A Delsarte–Yudin test of orthogonal simplices with 3, 3 and 3 vertices as a ground state of exp(−2r²) on S⁵

N = 9 classical particles lie on the unit sphere in ℝ⁶, and r is the chord between two. The energy E sums exp(−2r²) over all 36 pairs, and E₀ is its minimum. The candidate is the vertices of regular simplices of 3, 3 and 3 points, centred at 0 in mutually orthogonal subspaces.

Bounds are rounded outwards (lower ones down, upper ones up). Unlike other decimals, differences from a bound (also as percentages) use its printed value.

The simplices contain 9 pairs with inner product −1/2, and the other 27 pairs are orthogonal.

With t = x·y = 1 − r²/2, a pair has f(t) = exp(4t − 4). The zonal polynomials of S⁵ are P₁ = t, P₂ = (6t² − 1)/5, P₃ = (8t³ − 3t)/5, … Decimals are calculated from unrounded values, and then rounded.
t | partners n | f | P₂ | P₃
−1/2 | 2 | 0.0024788 | 1/10 | 1/10
0 | 6 | 0.018316 | −1/5 | 0
So E/N = ½ Σ n f = 0.05743. The candidate's structure factors S_k = 1 + Σ n P_k are S₁ = 0, S₂ = 0, S₃ = 6/5, so it's a 2-design. Any configuration's S_k are sums of squares, and for h = Σ c_k P_k,
2E/N = 9c₀ − h(1) + Σ n (f − h) + Σ_(k≥1) c_k S_k.
A bound needs h ≤ f and c₁, c₂, … ≥ 0.

Interpolating f at its own −1/2, −1/2, 0, 0 gives Newton coefficients 0.0024788, 0.009915, 0.043518, 0.07932, and h = 0.038789 + 0.10301 P₁ + 0.10236 P₂ + 0.049575 P₃. It proves E₀/N ≥ 0.02768, and misses the candidate by (c₃S₃)/2 ≈ 0.030.

In an ideal 2-design, the 8 partners would have Σt = −1, Σt² = 1/2. Radau quadrature puts them at −1 and the root of 14t + 1, with weights 0.46, 7.54. The divided differences of f at −1, −1/14, −1/14 are
order 0: 0.00033546, 0.013764, 0.013764
order 1: 0.014461, 0.055055
order 2: 0.043716
Newton's products expand as
t + 1 = 1 + P₁
(t + 1)(t + 1/14) = 5/21 + (15/14) P₁ + (5/6) P₂
So h = 0.025205 + 0.0613 P₁ + 0.03643 P₂. The slack f − h = (t + 1)(t + 1/14)² f⁽³⁾(ξ)/6 is nonnegative, like every derivative of f. Hence E₀/N ≥ (9c₀ − h(1))/2 ≈ (9 × 0.025205 − 0.12294)/2, and
0.05195 ≤ E₀/N ≤ 0.05743.

These bounds differ by 0.00548, which is 9.5% of the upper bound. Of the slack, 78.3% comes from t = −1/2 and 21.7% from t = 0. The candidate is not a ground state: numerical descent reaches a verified E/N ≤ 0.05641, which is below the candidate's E/N by 0.00102, or 19% of the gap. So 0.05195 ≤ E₀/N ≤ 0.05641.

Lower degrees give 0.044 (degree 1, contacts at −0.125).